The dipole moment μ_z of triplet AsBr from density matrices under an energy cap

AsBr has a bond of 2.32 Å, with z pointing from As to Br. Ĥ is the Coulomb Hamiltonian of 12 electrons (56 more are frozen) in 8 orbitals: 13σ² 14σ² 15σ² 7π⁴ 8π² of Hartree–Fock (ROHF) in cc-pVTZ, and the virtual combination closest to the STO-3G space. Its rounded integrals define a finite-basis problem, not the continuum one. Energies are in mEh, with totals counted from E(ROHF) = −4806.726 Eh. The spin-averaged Fock levels are 13σ −1019 (88% on Br), 14σ −725 (79% on As), 15σ −453 (57% on Br), 7π −439 (96% on Br), 8π −164 (96% on As) and 16σ 172 (66% on As). Percentages are uncertified weights of orbitals on atoms and, below, of vectors in excitations i → a of the ROHF determinant (only the largest are listed).

ψ is the lowest of 96 ³A₂ states (in C₂v), and A is the dipole moment μ_z, Σqz over all charges q, about the centre of nuclear charge (in D). Operators are projected on these states. Enclose ⟨A⟩ in ψ by semidefinite programs over the 352 elements of the spin-averaged one- and two-electron density matrices, given the electron number N, the spin S and an upper bound U on the energy. Only the mean of S² is imposed, which is weaker than working in the state of largest S_z. Bounds are rounded outwards. Widths are taken from the printed bounds; other table entries, intermediate steps and diagnostics use unrounded values.

The one-electron matrix of A has the rounded eigenvalues −8.07, −5.25 (×2), −2.81, 2.97, 5.83 (×2), 8.78, and the frozen electrons add 9.16. Filling the unrounded ones from either end with 7 up spins and 5 down spins gives A₋ = −16.1 ≤ A ≤ A₊ = 39.9. Shell by shell, ROHF gives 9.159 (frozen electrons) − 2×4.065 (13σ) + 2×3.103 (14σ) − 2×0.184 (15σ) − 4×4.832 (7π) + 2×5.410 (8π) ≈ −1.6. Every state has ⟨O†O⟩ ≥ 0 for O ~ aa (D), a†a† (Q) and a†a (G), and ⟨O†O + OO†⟩ ≥ 0 for aaa (T1) and a†aa (T2). For O ~ a†a that keep its spin and spatial symmetry, the eigenstate ψ also obeys 8 Brillouin equations ⟨[Ĥ, O]⟩ = 0 (B) and, being the lowest, stability, ⟨[O†, [Ĥ, O]]⟩ ≥ 0 (St). So ⟨A⟩ lies between the extremes of A over all density matrices that pass these tests and have ⟨Ĥ⟩ ≤ U; no gap is needed. With U = −19.07, from full CI, verified dual solutions give these intervals, whose widths are in units of 0.490, the distance from ROHF's −1.645 to the uncertified true −1.155:
conditions | largest block | seconds | energy ≥ | ⟨A⟩ | width
D and occupations ≤ 2 | 16 | 0.47 | −6189 | [−16.1, 39.9] | 110
DQ | 16 | 0.69 | −55 | [−3.9, 6.8] | 22
DQG | 24 | 1.5 | −22.0 | [−2.3, 0.0] | 4.7
DQG + B | 24 | 1.5 | −22.0 | [−1.48, −0.73] | 1.5
DQG + T1 + T2 | 160 | 30 | −19.32 | [−1.48, −0.80] | 1.4
DQG + T1 + T2 + B | 160 | 36 | −19.32 | [−1.25, −1.03] | 0.45

B removes 67% of the DQG width. It cannot raise the energy bound, since the relaxed set is closed under orbital rotations. T1 and T2 take the distance from that bound to U from 2.93 to 0.25, for which a square-root law predicts a width of 2.3×√(0.25/2.93) ≈ 0.67; it is 0.68. Keeping occupations between 0 and 2, DQG + B gives [−1.53, −0.69] without D, [−2.6, 2.6] without Q and [−1.9, 5.3] without G.

On states of this N and S, with the squares O†O sorted by O's spin, the DQG certificates read, with rounded multipliers, A + 2.3 ⪰ 0.196(U − Ĥ) + squares, whose mean in ψ includes 53% from singlet G, 19% from triplet G and 16% from singlet Q; and 0.0 − A ⪰ 0.204(U − Ĥ) + squares, whose mean in ψ includes 60% from singlet G, 18% from singlet Q and 11% from triplet G. DQG's extreme one-electron density matrices (uncertified) differ most in:
element | of A | at the minimum | in ψ | at the maximum
15σ–16σ | 4.99 | −0.069 | 0.008 | 0.081
7π–8π | 2.11 | −0.002 | 0.028 | 0.058
14σ–16σ | 0.23 | −0.022 | −0.013 | −0.007
13σ–16σ | 0.24 | −0.004 | 0.002 | 0.009
The minimum has |⟨[Ĥ, O]⟩| = 98 for the rotation of 15σ into 16σ, and a violated doublet T2 condition, led by a†(8π) a(15σ) a(16σ). The maximum has |⟨[Ĥ, O]⟩| = 96 for the rotation of 15σ into 16σ, and a violated doublet T2 condition, led by a†(8π) a(15σ) a(16σ).

Looser caps give these intervals, beside the extremes over genuine states under the same cap:
cap U | all ³A₂ states (uncertified) | DQG | DQG + B | DQG + B + St
none | – | [−16.1, 39.9] | [−10.3, 37.3] | [−6.2, 21.3]
0 (ROHF) | [−4.0, 1.9] | [−4.3, 2.2] | [−2.1, 0.2] | [−2.0, 0.2]
−18.5 (CISD) | [−1.7, −0.6] | [−2.4, 0.2] | [−1.51, −0.69] | [−1.51, −0.69]
−19.07 (full CI) | [−1.22, −1.08] | [−2.3, 0.0] | [−1.48, −0.73] | [−1.48, −0.73]

Under the ROHF and CISD caps, DQG + B gives a narrower interval than perfect knowledge of which density matrices belong to states would. With no cap, B and St leave 49% of DQG's interval, and B alone 85%. The ROHF value, −1.645, is first excluded by DQG + B, and DQG + T1 + T2 + B proves that correlation in this space raises ⟨A⟩ by 0.39 to 0.62 D. ⟨A⟩ is negative, as DQG + B is the first to prove, so that the Br end is the negative one.